Particular solutions in a convex quadrilateral

The vertices are A(0, 0), B(5, 3), C(2, 4) and D(0, 2), anticlockwise. Enclose the lowest eigenvalues of the continuum −∇² with hard walls.

Bounds are rounded outwards (lower ones down, upper ones up), and the relative error ε is rounded up.

In polar coordinates about a corner, with θ = 0 on the next side and continuous across the polygon, write [ν] = J_ν(1.69r) sin νθ. If ν is a multiple of 180°/angle, this vanishes on both adjacent sides. The sum u of the terms below solves −∇²u = 1.69²u exactly, and is fitted to be small on the walls. Every fit starts from an accurate finite-element estimate of the level.

corner | angle | terms | r, θ at (2, 2.4) | value there
A | 59.04° | 0.04[3.049] + 0.04[6.098] | 3.124, 19.2° | 0.0163
B | 49.40° | 0.06[3.644] | 3.059, 29.7° | 0.0231
C | 116.57° | 1.54[1.544] + 0.33[3.088] + 0.37[4.633] + 0.14[6.177] | 1.600, 45.0° | 0.7862
D | 135° | 0.52[4/3] − 0.02[8/3] + 0.36[4] + 0.14[16/3] | 2.040, 101.3° | 0.1742

side | u at its midpoint, corner by corner | proved bound on its size along the side
AB | 0.0704 − 0.0695 = 0.0009 | 0.030
BC | 0.005 − 0.013 = −0.008 | 0.030
CD | 0.0044 + 0.0062 = 0.0106 | 0.016
DA | −0.009 + 0.014 = 0.005 | 0.033

On the disc of radius 1 about (2, 2.4), the angular mean of u is 1.000 J₀(1.69r), whose square integrates to 1.000²π×1²(J₀² + J₁²), with J₀ = 0.404 and J₁ = 0.577 at the rim. So ‖u‖ ≥ 1.24. Then ε = (wall maximum)√area/‖u‖ ≤ 0.033√9/1.24 ≤ 0.080, and Moler–Payne puts a level between 1.69²/(1 ± ε), in [2.64, 3.11]. It is λ₁, since finite elements prove λ₂ ≥ 4.78. Longer sums, with the wavenumber refitted, give:

terms | relative error ε | lower | upper | time
16 | 0.0097 | 2.841 | 2.897 | 0.1 s
24 | 0.00056 | 2.8674 | 2.8707 | 0.2 s
32 | 8.0×10⁻⁵ | 2.86884 | 2.86931 | 0.2 s
40 | 2.2×10⁻⁵ | 2.86901 | 2.86914 | 0.3 s
48 | 2.7×10⁻⁶ | 2.869067 | 2.869084 | 0.4 s

With one corner left out and all 32 terms placed at the others, ε is 0.019 without D (ν = 4/3), 0.014 without C (ν = 1.544), 7.8×10⁻⁵ without A (ν = 3.049) and 5.6×10⁻⁵ without B (ν = 3.644).

Higher levels are enclosed in the same way, and numbered by finite-element bounds on their neighbours.

level | the one before ≤ | the next ≥ | ε, 48 terms | enclosure
2 | 2.87 | 7.33 | 4.9×10⁻⁶ | 4.820212 to 4.820260
3 | 4.83 | 9.12 | 1.1×10⁻⁵ | 7.43619 to 7.43636
4 | 7.44 | 10.4 | 1.2×10⁻⁵ | 9.26920 to 9.26943